One electron on the bare nuclei of C₂H₆FP (SMILES FCCP)

The 10 nuclei of C₂H₆FP are fixed by this idealized Z-matrix, in bohr and degrees:
F1
C2 F1 2.55
C3 C2 2.85 F1 109
P4 C3 3.5 C2 112 F1 70
H5 C2 2.05 F1 107 C3 −120
H6 C2 2.05 F1 108 C3 125
H7 C3 2.05 C2 110 F1 −170
H8 C3 2.05 C2 110 F1 −50
H9 P4 2.65 C3 97 C2 −165
H10 P4 2.7 C3 97 C2 −70
One nonrelativistic electron in ℝ³ has H = −½Δ − Σ Zᵢ/rᵢ in atomic units. We enclose the deepest levels of this ion, C₂H₆FP⁴¹⁺.

Bounds are rounded outwards (lower ones down, upper ones up). Percentages come from the printed numbers.

Near a nucleus Z, the other 9 attract by Φ + U₁ + U₂ + …, where the multipole Uₗ has the angular mean square (Mₗrˡ)²/(2l+1), so M₁ is the field. Its 1s level should be near e = −Z²/2 − Φ. Distances are shown rounded, but all sums use them unrounded.
F1: Φ = 6/2.55 + 6/4.40 + 15/5.99 + 1/3.71 + 1/3.73 + 1/6.15 + 1/4.77 + 1/7.84 + 1/5.26 ≈ 7.447, so e ≈ −47.947. The fields, 0.92 from C2, 0.42 from P4, 0.31 from C3, 0.073 from H5 and 5 more, combine to M₁ = 1.65; M₂ = 0.419 and M₃ = 0.141.
P4: Φ = 9/5.99 + 6/5.28 + 6/3.5 + 1/7.10 + 1/5.62 + 2×1/4.57 + 1/2.65 + 1/2.7 ≈ 5.858, so e ≈ −118.358. The fields, 0.49 from C3, 0.25 from F1, 0.22 from C2, 0.14 from H9 and 5 more, combine to M₁ = 0.990; M₂ = 0.161 and M₃ = 0.059.

Cutting space into disjoint balls and their exterior, with Neumann conditions, lowers every level. For a nucleus alone in a ball of radius d, the slopes of hydrogen's regular s and p solutions at Zd give floors, in units of Z²: P (d = 1) has its first two levels above −0.501×225 and −0.126×225; F (d = 1.2) has its first two levels above −0.501×81 and −0.136×81; C (d = 0.7) has no level under −0.522×36; H (d = 0.6) has no level under −2.557. In P4's ball the others attract by at most Σ Z/(distance − 1) ≈ 9/4.99 + 6/4.28 + 6/2.5 + 1/6.10 + 1/4.62 + 2×1/3.57 + 1/1.65 + 1/1.7, which rounds up to 7.8. The exterior's potential is harmonic, so it is lowest on some ball's surface. For each ball, here are that attraction, the floors under its first two levels, and the floor under the potential on its surface.
ball | others | first | second | surface
F1 | 11.2 | −51.8 | −22.3 | −18.7
C2 | 13.4 | −32.2 | – | −22.0
C3 | 13.2 | −32.0 | – | −21.8
P4 | 7.8 | −120.6 | −36.2 | −22.8
H8 (the worst H) | 13.1 | −15.7 | – | −14.8
So at most 2 levels lie under ρ = −36.2, set by P4's second level, and the ground energy is at least −120.6, against −882 for the united atom. The balls tried give no ρ a full hartree above the 1s levels of C, so those aren't enclosed.

With that count, Temple's lower bound lies about σ²/(−36.2 − e) under the energy of a trial function with variance σ². A plain 1s has σ² ≈ M₁²/Z² + 9M₂²/2Z⁴ + 45M₃²/Z⁶. The factor 1 + Σ Uₗ(1/(lZ²) + r/((l+1)Z)), over l ≤ L, cancels those multipoles and gains about 9M₁²/4Z⁴ + 15M₂²/2Z⁶ + 525M₃²/8Z⁸.
F1: σ² ≈ 1.65²/81 + 0.419²/1458 + 0.141²/11810 ≈ 0.034, and with every remainder bounded it is at most 0.034, costing 0.034/11.7 = 0.0029. Polarizing gains 0.00093 + 2.5×10⁻⁶ + 3.0×10⁻⁸, and leaves σ² ≤ 0.00017, 8.9×10⁻⁶, 6.7×10⁻⁶ for L = 1, 2, 3.
P4: σ² ≈ 0.990²/225 + 0.161²/11250 + 0.059²/253125 ≈ 0.0044, and with every remainder bounded it is at most 0.0044, costing 0.0044/82.2 = 5.4×10⁻⁵. Polarizing gains 4.4×10⁻⁵ + 1.7×10⁻⁸ + 8.9×10⁻¹¹, and leaves σ² ≤ 2.6×10⁻⁶, 2.9×10⁻⁸, 1.4×10⁻⁸ for L = 1, 2, 3.

Lehmann's method treats the 2 functions together: if (H−λ)(H−ρ) is negative on the span of m of them, m levels lie between λ and ρ. Terms between sites are bounded by Cauchy–Schwarz. This and Ritz's upper bounds take 0.2 s of interval arithmetic. The table has each level's enclosure without polarization, its widths before rounding as L grows, and the best enclosure.
level | near | L=0 | widths at L=1, 2, 3 | best | width/Φ
1 | P4 | [−118.357782, −118.357727] | 3×10⁻⁸, 3×10⁻¹⁰, 2×10⁻¹⁰ | [−118.357771425, −118.357771424] | 2×10⁻⁸%
2 | F1 | [−47.9502, −47.9472] | 1×10⁻⁵, 7×10⁻⁷, 5×10⁻⁷ | [−47.9482279, −47.9482273] | 8×10⁻⁶%

To more digits F1's e is in [−47.9472890, −47.9472889], so level 2 lies between 0.000938 and 0.000939 below it. The balls' −120.6 was 1.9% too low.